Local-energy lower bounds in the M = 0⁻ sector of charges −1, −1, +3 with masses 3, 1, 3 in a plane

Particles 1, 2 and 3 have charges −1, −1, +3 and masses 3, 1, 3, and move in a continuous plane, with 1/r potentials. With ħ = 1,
H = p₁²/6 + p₂²/2 + p₃²/6 − 3/r₁ − 3/r₂ + 1/r₁₂,
where r₁ and r₂ are measured from particle 3 and p₃ = −p₁ − p₂.
The M = 0⁻ sector has angular momentum 0 and odd parity under reflection. It has no s orbitals, so its continuum starts at E∞ = −3, the 2p energy of the pair (1, 3), whose reduced mass is 1.5. Bound the bottom E₁ of its spectrum from below without knowing any higher level, with gaps relative to the binding energy B = E∞ − E₁.

Bounds and the final range are rounded outwards (lower ends down, upper ends up). Gaps come from the printed numbers.

Barta's inequality. Every function of the sector is A times a function of r₁, r₂, r₁₂, with A = x₁y₂ − y₁x₂. Take φ = N exp(−S) with N = A, which needn't be normalizable. Writing ψ = φf gives ⟨H⟩ = ∫ |φ|² Σᵢ|∇ᵢf|²/(2mᵢ) + ⟨Hφ/φ⟩, so E₁ is at least the infimum of the local energy Hφ/φ = V + Σᵢ(ΔᵢS − |∇ᵢS|² + 2∇ᵢS·∇ᵢN/N)/(2mᵢ), as the kinetic energy annihilates N. The poles of the potential V cancel if S's slope in each distance is exactly that pair's reduced mass times its attraction, divided by ½ (in a plane) plus the order of N's zero where that pair meets, here 1.5 × 3/1.5, 0.75 × 3/1.5 and −0.75 × 1/1.5. That gives S₀ = 3r₁ + 1.5r₂ − 0.5r₁₂ and, with θᵢ the angle at particle i,
Hφ/φ = −14/3 + 0.5 cos θ₁ + 0.75 cos θ₂ − 1.5 cos θ₃.
This is least on a straight line, since a stationary triangle would need all three cosines' coefficients to share a strict sign. With particle 1, 2 or 3 in the middle it is −71/12, −77/12 or −23/12, so E₁ ≥ −77/12. Dropping the repulsion and p₃² gives −8, which is worse. From above, 140 Hylleraas terms give E₁ ≤ −3.78866, which sets the scale B ≈ 0.7887.

Cubic corrections. Take S = S₀ + P/(ℓ² + r₁² + r₂²) with ℓ = 2, where the cubic P leaves those slopes unchanged wherever two particles meet. Hφ/φ is concave in P, so the best P solves a convex problem. Its terms were dropped one at a time, always the one least missed on a sample of triangles. The table admits them in the reverse order, and gives the best bound so far:
term added | E₁ ≥ | gap/B
r₁₂² | −77/12 | 3.3
r₁(r₂² − r₁₂²) | −5.93 | 2.7
r₂³ | −5.16 | 1.7
r₁³ | −4.8 | 1.3
r₂(r₁² − r₁₂²) | −4.727 | 1.2
r₁₂³ | −4.703 | 1.2
[r₁r₂(r₁ + r₂ − r₁₂) + r₁₂(r₁² + r₂²)/2] | −4.364 | 0.73
r₁² | −4.337 | 0.70
r₂² | −4.298 | 0.65
r₁₂(r₁² − r₂²) | −4.276 | 0.62
With all the terms, ℓ = 0.3 gives −4.55, ℓ = 0.7 gives −4.4 and ℓ = 6 gives −4.743.

Certificates. Clearing denominators turns Hφ/φ − E into a polynomial of degree 11, and its Bernstein coefficients are checked to be nonnegative on boxes of size and shape that cover all triangles, however large. With P's coefficients rounded, which can cost a little,
P = 1.3r₁₂² − 0.55r₂³ − 0.35r₁(r₂² − r₁₂²) proves E₁ ≥ −5.16;
P = 1.6r₁₂² − 0.76r₁³ − 0.54r₂³ − 0.19r₁(r₂² − r₁₂²) proves E₁ ≥ −4.81;
P = 0.61r₁² + 1.58r₁₂² − 1.47r₁³ − 0.934r₂³ − 0.536r₁₂³ − 0.606r₁(r₂² − r₁₂²) − 0.794r₂(r₁² − r₁₂²) + 0.898[r₁r₂(r₁ + r₂ − r₁₂) + r₁₂(r₁² + r₂²)/2] proves E₁ ≥ −4.337. On a few triangles, the local energy of S₀ compares as follows with that for the last P, whose three parts use the unrounded slopes:
r₁, r₂, r₁₂ | Hφ/φ for S₀ | S's three slopes | V | terms linear in S | quadratic term | Hφ/φ
0.7, 1.4, 0.7 | −5.92 | 2.92, 0.928, 0.0882 | −5.000 | 5.748 | −4.325 | −3.577
0.7, 1.4, 1.4 | −4.26 | 2.88, 0.945, 0.398 | −5.714 | 5.657 | −4.109 | −4.166
0.7, 1.4, 2.1 | −1.92 | 2.89, 1.03, 0.464 | −5.95 | 5.45 | −3.57 | −4.07
0.7, 3.5, 2.8 | −5.92 | 3.04, 0.380, 0.557 | −4.79 | 4.92 | −3.41 | −3.28
0.7, 3.5, 4.2 | −1.92 | 3.06, 0.459, 0.416 | −4.905 | 4.681 | −3.533 | −3.757
1.4, 0.7, 0.7 | −6.42 | 2.19, 1.45, 0.0597 | −5.00 | 5.89 | −4.00 | −3.11
3.5, 1.4, 2.8 | −5.41 | 1.39, 1.67, 0.396 | −2.64 | 3.00 | −3.07 | −2.71
4.2, 5.6, 7 | −3.77 | 2.20, 0.921, 0.294 | −1.107 | 0.688 | −2.585 | −3.004

What holds the cubic bound down at ℓ = 2. The dual optimum (uncertified) is a distribution over the triangles where Hφ/φ is least. Each row merges nearby triangles and shows the heaviest:
weight | r₁, r₂, r₁₂
58% | 0.82, 1.52, 1.91
16% | 0.21, 1.09, 0.88 (flat)
11% | 0.494, 0.494, ≈ 0 (flat)
7% | infinitely large, as 1.00 : 1.00 : ≈ 0 (flat)
3% | 0.788, ≈ 0, 0.788 (flat)
3% | infinitely large, as ≈ 0 : 1.00 : 1.00 (flat)
2% | all others

Higher degrees. Take S = S₀ + P/(ℓ² + r₁² + r₂²)ⁿ, with P of degree 2n + 1 and ℓ from a coarse scan:
n | coefficients | ℓ | E₁ ≥ | gap/B | seconds
1 | 10 | 2 | −4.276 | 0.62 | 0.8
2 | 40 | 1 | −3.838 | 0.063 | 4
3 | 98 | 1 | −3.7954 | 0.0085 | 40
So −3.7954 ≤ E₁ ≤ −3.78866. The binding energy lies between 0.78866 and 0.79540.